The one-dimensional soft-Coulomb model of He–H–H

Four electrons on a continuous line repel by w(r) = 1/√(r² + 2.25), in atomic units. Fixed nuclei of charges 2, 1 and 1 at x = −4, 0 and 4 attract each with v(x) = −2/√((x + 4)² + 2.25) − 1/√(x² + 2.25) − 1/√((x − 4)² + 2.25). E is the lowest singlet, and E′ the lowest triplet. Nuclear repulsion is not included.

Bounds, including those on v and orbital energies, are rounded outwards (lower ones down, upper ones up). Gaps come from the printed numbers.

Cutting the line at ±18 with Neumann conditions can only lower E, and v ≥ −0.243 outside. With one, two, three or four electrons out there, their repulsion dropped and the rest bounded as below, the energy is at least −3.119 − 0.243 = −3.362, −2.430 − 2 × 0.243 = −2.916, −1.433 − 3 × 0.243 = −2.162 or −4 × 0.243 = −0.972. So a lower bound for |x| < 18 holds on the whole line, up to −3.362.

At the nuclei, v(−4) = −4/3 − 1/√18.25 − 1/√66.25 = −1.690, v(0) = −2/√18.25 − 2/3 − 1/√18.25 = −1.369 and v(4) = −2/√66.25 − 1/√18.25 − 2/3 = −1.146. Inside the cuts, orbitals 1 to 6 have energies of at least −1.433, −1.195, −1.007, −0.859, −0.673, −0.531. Dropping w gives E ≥ −2 × 1.433 − 2 × 1.195 = −5.256.

A preliminary trial state gives E ≤ −3.48. Bazley's inequality w ≥ P[P(w + c)⁻¹P]⁻¹P − c holds for any projection P and shift c > 0. If P keeps the orbital products with energy under the cutoff −3.48 + 6c, all others stay at or above −3.48, and a finite matrix gives the bound. Projected singly, the pairs in the orbitals (1,1,2,2), even or odd under exchange, would trade means for harmonic means:
pair | number | ⟨w⟩ | 1/⟨1/(w + 0.05)⟩ − 0.05
(1,1) even | 1 | 0.499 | 0.456
(1,2) odd | 3 | 0.326 − 0.052 ≈ 0.274 | 0.246
(1,2) even | 1 | 0.326 + 0.052 ≈ 0.378 | 0.310
(2,2) even | 1 | 0.409 | 0.330
First order is about −5.256 + 0.499 + 3 × 0.274 + 0.378 + 0.409 ≈ −3.148. The cutoff −3.18 keeps 411 singlets and gives −3.487. The best trial state's main configurations in the first eight orbitals have these uncertified weights.
orbitals | energy | in that matrix's lowest state | in the best trial state
(1,1,2,3) | −2 × 1.433 − 1.195 − 1.007 = −5.068 | 0.4172 | 0.4165
(1,1,2,2) | −2 × 1.433 − 2 × 1.195 = −5.256 | 0.2502 | 0.2497
(1,1,2,4) | −2 × 1.433 − 1.195 − 0.859 = −4.920 | 0.1733 | 0.1727
(1,2,2,3) | −1.433 − 2 × 1.195 − 1.007 = −4.830 | 0.0326 | 0.0320
(1,1,2,5) | −2 × 1.433 − 1.195 − 0.673 = −4.734 | 0.0279 | 0.0275
(1,2,3,4) | −1.433 − 1.195 − 1.007 − 0.859 = −4.494 | 0.0165 | 0.0166
(1,1,2,6) | −2 × 1.433 − 1.195 − 0.531 = −4.592 | 0.0155 | 0.0154
all others | – | 0.0668 | 0.0696

Rayleigh–Ritz with walls at ±18 gives upper bounds, and gaps are relative to w's effect, 1.77.
c | cutoff | Neumann states | lower | upper | gap | time
0.05 | −3.18 | 411 | −3.4862 | −3.4834 | 0.16% | 0.18 s
0.15 | −2.58 | 1188 | −3.48482 | −3.48386 | 0.054% | 0.78 s
So −3.48482 ≤ E ≤ −3.48386. Removing electrons in turn (the least spin is lowest, by Lieb–Mattis) leaves [He–H–H]⁺ in [−3.11809, −3.11772], costing 0.36577 to 0.36710, then [He–H–H]²⁺ in [−2.42950, −2.42949], costing 0.68822 to 0.68860, then [He–H–H]³⁺ in [−1.43263, −1.43262], costing 0.99686 to 0.99688.

The same method encloses the other state.
state | bound without w (inside the cuts) | main orbitals and weight | lower | upper | minus E
lowest triplet | −5.068 | (1,1,2,3), 52% | −3.4385 | −3.4366 | [0.04536, 0.04822]

Moving the three nuclei gives:
spacings | nuclear repulsion | that plus E | E′ − E
3, 3 | 3w(3) + 2w(6) = 1.2178 | [−2.5500, −2.5483] | [0.0959, 0.1009]
3.5, 3.5 | 3w(3.5) + 2w(7) = 1.0672 | [−2.5465, −2.5449] | [0.0686, 0.0735]
4, 4 | 3w(4) + 2w(8) = 0.947965 | [−2.53686, −2.53589] | [0.04536, 0.04822]
4.5, 4.5 | 3w(4.5) + 2w(9) = 0.8517 | [−2.5297, −2.5267] | [0.0251, 0.0315]
5.5, 5.5 | 3w(5.5) + 2w(11) = 0.7064 | [−2.5205, −2.5171] | [0.0053, 0.0122]
The total rises at each step outwards.